Anticommutation bounds for the XY model on a tetrahedron with a dangling site

With Pauli matrices X, Y, Z on 5 sites, H is the sum of
2XᵢXⱼ + YᵢYⱼ on i–j = 1–2, 1–3, 1–4, 2–3, 2–4, 3–4, 4–5
Bound its lowest eigenvalue E₀.

Bounds, including those on the stars' eigenvalues, are rounded outwards (lower ones down, upper ones up). Percentages come from the printed bounds.

The 14 terms alone give E₀ ≥ −7×2 − 7×1 = −21. If strings P anticommute in pairs, (Σ cP)² = Σ c². Split H into such groups, and add up their minima:
  2X₁X₂ + Y₂Y₃ ≥ −√5
  Y₁Y₂ + 2X₁X₃ ≥ −√5
  Y₁Y₃ + 2X₂X₃ ≥ −√5
  2X₁X₄ + Y₂Y₄ ≥ −√5
  Y₁Y₄ + 2X₃X₄ ≥ −√5
  2X₂X₄ + Y₄Y₅ ≥ −√5
  Y₃Y₄ + 2X₄X₅ ≥ −√5
So E₀ ≥ −7×√5 ≥ −15.653.

Or split H into stars, each with half of each of one site's bonds. Their lowest eigenvalues are at least −3.233 for {1,2,3}, −4.175 for {4} and −1.5 for {5}, so E₀ ≥ −15.374.

From above, take a stabilizer state with X₁X₄ = X₂X₃ = Y₂Y₃ = X₄X₅ = −1. The other 10 terms average 0, as each anticommutes with one of these (X₁X₂ with Y₂Y₃, Y₁Y₂ with X₁X₄, X₁X₃ with Y₂Y₃, Y₁Y₃ with X₁X₄, Y₁Y₄ with X₄X₅, X₂X₄ with Y₂Y₃, Y₂Y₄ with X₁X₄, X₃X₄ with Y₂Y₃, …). So E₀ ≤ −3×2 − 1 = −7.

Diagonalization certifies −7.47214 ≤ E₀ ≤ −7.47213. Relative to that upper bound, the groups are 109% off, the stars 106% and the stabilizer state 6.3%. A moment bound minimizes ⟨H⟩ requiring only ⟨O†O⟩ ≥ 0, for O in the span of 1 and:
  the 15 single Paulis (12 moments after symmetry): E₀ ≥ −9.001, 20% off
  the 14 terms, knowing only which anticommute (Lovász): E₀ ≥ −15.653, 109% off
  the terms, with their true products (19 moments): E₀ ≥ −7.47214, <0.001% off
  + all strings on a site or bond (36 moments): E₀ ≥ −7.47214, <0.001% off
  + products of touching terms (42 moments): E₀ ≥ −7.47214, <0.001% off
  + products of any two terms (42 moments, 0.1 s): E₀ ≥ −7.47214, <0.001% off

Uncertified means of each type of term:
term | Lovász | last relaxation | a ground state
XX | −0.894 | −0.398 | −0.398
YY | −0.447 | −0.270 | −0.271